A moment hierarchy for spins 5/2 on a Möbius ladder with 8 rungs

All 16 sites have spin s = 5/2. H = Σ J Sᵢ·Sⱼ over 24 bonds:
J = 1 on the path 1–2–…–16, 1–9, 1–16, 2–10, 3–11, 4–12, 5–13, 6–14, 7–15, 8–16
It has 2.8×10¹² states and 32 site symmetries. Enclose its ground-state energy E₀.

Bounds are rounded outwards (lower ones down, upper ones up), and μ is rounded up. Gaps and percentages come from the printed bounds.

Luttinger–Tisza. The matrix J has det(x − J) = (x + 1)(x − 1)²(x − 3)(x² − 2x − 1)²(x⁴ + 4x³ + 2x² − 4x − 1)². Its lowest eigenvalue is about −2.8478 (2-fold), so J + μ ⪰ 0 for μ = 2.848. Then H + ½Σ μSᵢ² is a sum of squares, and E₀ ≥ −½Σ μ s(s+1) = −½(16×2.848×8.75) ≥ −199.36. With s² instead, unentangled states have ⟨H⟩ ≥ −142.40.

Or split H into solvable pieces and their symmetry images, and add up the minima. S(A) sums the spins on the sites A:
  0.5 S₁·S(2,9,16) ≥ −0.5×(5/2)×(15/2 + 1) = −10.625 [16 images]
Pairs in several pieces get their full J: 2×0.5 = 1 on 1–2, 1–9 (and pairs equivalent by symmetry). So E₀ ≥ −16×10.625 = −170. Luttinger–Tisza's optimum would make 0.5 S₁·S(2,9,16) ≈ −12.5, below its minimum.

Matrix-product states of spin 0 keeping 10, 30, 100 and 300 multiplets (38 s) certify E₀ ≤ −155.39, −158.54, −158.84 and −158.85. From below, minimize ⟨H⟩ over moments that obey ⟨O†O⟩ ≥ 0 for O in a growing span of operators, and two commutator conditions that any ground state meets. Quadratics are Sᵢ·Sⱼ, Sᵢ×Sⱼ and the symmetric traceless tensors SᵢᵃSⱼᵇ (also with i = j). Gaps are relative to the best trial energy, −158.85:
  the identity and the 16 spins, which is Luttinger–Tisza with the best μ (8 moments, <0.1 s): E₀ ≥ −199.35, gap 25%
  + quadratics on the 24 bonds (67 moments, <0.1 s): E₀ ≥ −160.97, gap 1.3%
  + quadratics on 56 pairs within distance 2 (180 moments, 0.2 s): E₀ ≥ −160.56, gap 1.1%
  + quadratics on all 120 pairs (284 moments, 0.5 s): E₀ ≥ −160.13, gap 0.81%
  + ⟨[H, Sᵢ·Sⱼ×Sₖ]⟩ = 0 (284 moments, 0.4 s): E₀ ≥ −160.08, gap 0.77%
  + ⟨[O†, [H, O]]⟩ ≥ 0 (284 moments, 1 s): E₀ ≥ −159.72, gap 0.55%
  + Sᵢ(Sⱼ·Sₖ) and Sᵢ·Sⱼ×Sₖ on connected sites (926 moments, 4 s): E₀ ≥ −159.03, gap 0.11%
So −9.940 ≤ E₀/16 ≤ −9.928. Entanglement gains at least −142.4 + 158.85 = 16.45, and the enclosure's width, 0.18, is 1.1% of that.

The quadratics gain 39.22 in reaching −160.13. That bound falls to −163.14 (8% of the gain lost) without Sᵢ·Sⱼ, falls to −188.62 (73% of the gain lost) without Sᵢ×Sⱼ and falls to −160.19 (under 1% of the gain lost) without the tensors.

Uncertified mean ⟨Sᵢ·Sⱼ⟩ in the last relaxation (trial state in brackets), for 104 of the 120 pairs:
  distance 1: −6.42 (−6.41) on 16 pairs like 1–2, −7.05 (−7.04) on 8 pairs like 1–9
  distance 2: 4.13 (4.12) on 16 pairs like 1–3, 5.62 (5.61) on 16 pairs like 1–8
  distance 3: −2.17 (−2.17) on 16 pairs like 1–4, −4.14 (−4.12) on 16 pairs like 1–7
  distance 4: −0.01 (−0.01) on 16 pairs like 1–5
The pieces' gap of 7.0% arises as the trial state's unrounded correlations give 0.5 S₁·S(2,9,16) ≈ −9.93 against −10.625.

With ⟨H⟩ at most the trial energy, quadratics and commutators certify that in any ground state ⟨Sᵢ·Sⱼ⟩, averaged over the 16 pairs like 1–2, is in [−6.51, −6.33], below the unentangled limit −6.25. Likewise S(S+1) ≤ 4.9, so the total spin is at most 1.